Quantum free energy of a pure quartic well at T = 1/2

With ħ and Boltzmann's constant 1, H = p²/2 + V on the whole line, and V = (1/2)x⁴. Bound F = −T ln Z, where Z = tr e^(−H/T).

Bounds are rounded outwards (lower ones down, upper ones up), and the gaps between them come from the printed numbers, unless stated otherwise.

Take a Gaussian state centred at 0 with variances 3/8 in x and 4/5 in p. By Wick, ⟨x⁴⟩ = 27/64, so ⟨H⟩ = 2/5 + 27/128 = 391/640. The variances' product is (n + ½)² = 3/10, and that Bose occupation n gives the entropy S = (n + 1)ln(n + 1) − n ln n ≈ 0.1940. Any state has ⟨H⟩ − TS ≥ F (Gibbs–Bogoliubov), so F ≤ 0.5140.

Oscillator states |n⟩ of frequency 3/2 have ⟨H⟩ = (1/3)n² + (13/12)n + 13/24, whose lowest values are 0.542, 1.958, 4.042, 6.792, 10.208. By Peierls's inequality their Boltzmann factors sum to at most Z, so all those with n ≤ 39 together give F ≤ 0.5127.

From below, V = (3/5)x² − 9/50 + P with P = (1/2)(x² − 3/5)² ≥ 0. Dropping P lowers every level, and leaves a harmonic well with floor −9/50 and ω² = 6/5. The floor plus T ln(2 sinh(ω/2T)), about −0.1800 + 0.4884, gives F ≥ 0.3084.

Golden–Thompson, tr e^(A+B) ≤ tr e^A e^B, puts F above its classical value: Z ≤ √(T/2π) ∫e^(−V/T). The first factor is 0.282095, and interval arithmetic puts the integral at most 1.81281, so F ≥ 0.3353. Keeping ω²x²/2 with the kinetic energy, for ω = 4/3, Mehler's kernel gives Z ≤ √(ω/(2π sinh(ω/T))) ∫exp((κx² − V)/T) with κ = ω²/2 − Tω tanh(ω/2T) ≈ 0.3088. The first factor is 0.17214, and with κ unrounded the integral is at most 2.300, so F ≥ 0.4632.

Jensen's inequality for paths about their centroid (Feynman–Hibbs) smears V with variance 1/(12T) = 1/6 into (1/2)x⁴ + (1/2)x² + 1/24. The same formula then bounds Z from below, with an integral of at least 1.259, so F ≤ 0.5176. Binding paths to their centroid with frequency ω = 3/2 (Feynman–Kleinert) cuts the variance to v = (T/ω²)(u coth u − 1) ≈ 0.14604, where u = ω/2T, and adds T ln(sinh u/u) − ω²v/2 ≈ 0.01086. The potential is then about 0.5x⁴ + 0.4381x² + 0.04285. Unrounded, it gives an integral of at least 1.29371, so F ≤ 0.5040.

Another split, picked for its gap in a larger basis, is V = (5/2)x² − 25/8 + P with P = (1/2)(x² − 5/2)². Now keep P, and let Π project on the harmonic well's lowest states. The levels of ΠHΠ bound F from above. Replacing P by the smaller PΠ(ΠPΠ)⁻¹ΠP (Bazley–Fox) bounds it from below, and changes only finitely many harmonic levels, so the rest sum exactly. Gaps are relative to the estimated mean energy above V's minimum, Δ ≈ 0.618.
states | F ≥ | F ≤ | gap/Δ | time
2 | 0.438 | 0.606 | 27% | <0.01 s
4 | 0.4978 | 0.4991 | 0.21% | <0.01 s
6 | 0.49798 | 0.49870 | 0.12% | <0.01 s
8 | 0.498075 | 0.498095 | 0.0032% | <0.01 s
12 | 0.4980790 | 0.4980797 | 0.00011% | <0.01 s
With 8 states the first levels lie in [0.5301, 0.5302], [1.8998, 1.9000], [3.727, 3.729], [5.822, 5.824], [8.11, 8.23]. With the first split, 12 states would leave an unrounded gap of 0.013% of Δ.

These are the bounds on F over a range of temperatures, with each simple method's parameters chosen anew.
T | harmonic: F ≥ | classical: F ≥ | Mehler: F ≥ | 12 states | Gaussian: F ≤ | Peierls: F ≤ | Hibbs: F ≤ | Kleinert: F ≤
2 | −1.152 | −0.739 | −0.677 | [−0.655, −0.654] | −0.568 | −0.599 | −0.653 | −0.653
1 | −0.024 | 0.150 | 0.239 | [0.267, 0.268] | 0.305 | 0.294 | 0.273 | 0.270
1/2 | 0.308 | 0.335 | 0.463 | [0.498, 0.499] | 0.514 | 0.513 | 0.518 | 0.504
1/4 | 0.370 | 0.297 | 0.481 | [0.529, 0.530] | 0.542 | 0.541 | 0.617 | 0.539
1/8 | 0.374 | 0.213 | 0.462 | [0.530, 0.531] | 0.542 | 0.542 | 1.015 | 0.541